21 particles with the Coulomb repulsion 1/r in a periodic 3D cell

21 identical classical particles lie in a periodic cell of volume 21, which is the primitive cell of an fcc lattice. They and their images interact by v(r) = 1/r, in a uniform neutralizing background. Enclose e₀, the least value of the energy per particle e.

Bounds are rounded outwards (lower ones down, upper ones up). Gaps come from the printed bounds.

The edges are 3.097, 3.097, 3.097, and the wave exp(2πik·x) with indices (n₁ n₂ n₃) has k² = q/19.18, where q = 3n₁² + 3n₂² + 3n₃² − 2n₁n₂ − 2n₁n₃ − 2n₂n₃. Take Ewald's split v = s + w with s = erfc(√π r)/r, and let a hat denote the Fourier transform. Then e = b + ½ Σ s(r) + ½ Σ m ŵ(k). The first sum is over a particle's partners and images, averaged over particles, and the second over k ≠ 0, with m = |Σ exp(2πik·x)|²/441. The constant is b = [−ŝ(0) − w(0)]/2 = −1.5. Both sums are nonnegative, and a particle's own images give 1.61×10⁻¹⁴, so e₀ ≥ −1.5000.

A Bravais lattice fits if its reciprocal basis has integer indices with determinant ±21. The best found are:
basis | q | first three r (partners) | ½ Σ s | ½ Σ m ŵ | e, at most
(3 2 2) (1 0 3) (2 −1 −1) | 19, 24, 24 | 1.032 (4), 1.17 (6), 1.234 (2) | 0.0293 | 0.0327 | −1.4380
(2 −1 0) (1 3 0) (1 0 3) | 19, 24, 24 | 1.032 (2), 1.084 (2), 1.094 (4) | 0.02942 | 0.03319 | −1.4373
(1 −1 −2) (2 −1 1) (3 3 3) | 20, 20, 27 | 0.956 (2), 1.17 (10), 1.511 (4) | 0.0319 | 0.0347 | −1.4334
(1 3 1) (1 −1 −2) (3 2 3) | 19, 20, 24 | 0.967 (2), 1.032 (2), 1.123 (2) | 0.03375 | 0.03694 | −1.4293
The best of 304 numerical descents is lower by 0.0033. A particle's nearest partners average 6 at 1.08 and 6 at 1.17, and its verified energy gives e₀ ≤ −1.4413.

Following Delsarte and Yudin, move a function g(x) = Σ g_k cos(2πk·x)/21 from the first sum to the second. Both stay nonnegative if g lies below s summed over images and g_k ≥ −ŵ(k), and the bound rises by [g₀ − g(0)]/2. Linear programs find g, and Taylor bounds on boxes prove the inequality. Gaps are relative to the 0.0587 between b and the upper bound. Unused waves have g_k = 0, so their ½ Σ m ŵ is dropped, which is listed for the best trial on the same scale. The relaxed (dual) optimum can give an unused wave an impossible m ≤ −0.002, and the first with k² < 5.5 is named.
q up to | waves | lower bound | gap | dropped | violated | seconds
4 | 14 | −1.4917 | 86% | 53% | m(2 1 1) = −0.24 | 0.1
12 | 58 | −1.4773 | 61% | 53% | m(2 2 0) = −0.48 | 0.2
20 | 112 | −1.4754 | 58% | 33% | m(4 3 2) = −0.019 | 0.3
44 | 330 | −1.4468 | 9.4% | under 0.1% | m(4 4 4) = −0.27 | 0.5
68 | 608 | −1.4452 | 6.6% | under 0.1% | m(6 5 4) = −0.065 | 3.9
91 | 940 | −1.4452 | 6.6% | under 0.1% | m(5 5 0) = −0.095 | 8.0
So −1.4452 ≤ e₀ ≤ −1.4413.

Some waves of the best certificate, with m averaged over those related by symmetry (uncertified; 0 means zero within the solvers' tolerance):
indices | number | q | k | ŵ | ŵ + g_k | m, relaxed | m, trial
(1 1 1) | 8 | 3 | 0.395 | 1.25 | 1.22 | 0 | 8×10⁻⁹
(1 1 0) | 6 | 4 | 0.457 | 0.793 | 0.761 | 0 | 0
(2 1 1) | 12 | 8 | 0.646 | 0.206 | 0.172 | 0 | 0
(2 2 1) | 24 | 11 | 0.757 | 0.0916 | 0.0610 | 0 | 0
(2 2 2) | 8 | 12 | 0.791 | 0.0713 | 0.0413 | 0 | 3×10⁻⁸
(2 2 0) | 6 | 16 | 0.913 | 0.0278 | 0.0058 | 0 | 0
(3 2 2) | 24 | 19 | 0.995 | 0.0143 | 0.00019 | 0 | 0.050
(3 2 1) | 24 | 20 | 1.021 | 0.0115 | 0 | 0.052 | 0.022
(3 3 2) | 24 | 24 | 1.119 | 0.00499 | 0 | 0.22 | 0.18
(3 3 1) | 24 | 27 | 1.186 | 0.00271 | 0 | 0.17 | 0.18
(3 3 3) | 8 | 27 | 1.186 | 0.00271 | 0 | 0.25 | 0.25
(4 2 2) | 12 | 32 | 1.292 | 0.00101 | 0 | 0.12 | 0
(4 3 1) | 24 | 40 | 1.444 | 0.000218 | 0.00088 | 0 | 0.051
Over all waves, and from unrounded values, the trial's ½ Σ (ŵ + g_k) m is 24% of the gap, with 14% from (4 3 1), and its pairs' s − g is the rest.

The infinite bcc crystal has e = −1.4442. That lies within the enclosure, so no frustration is proved.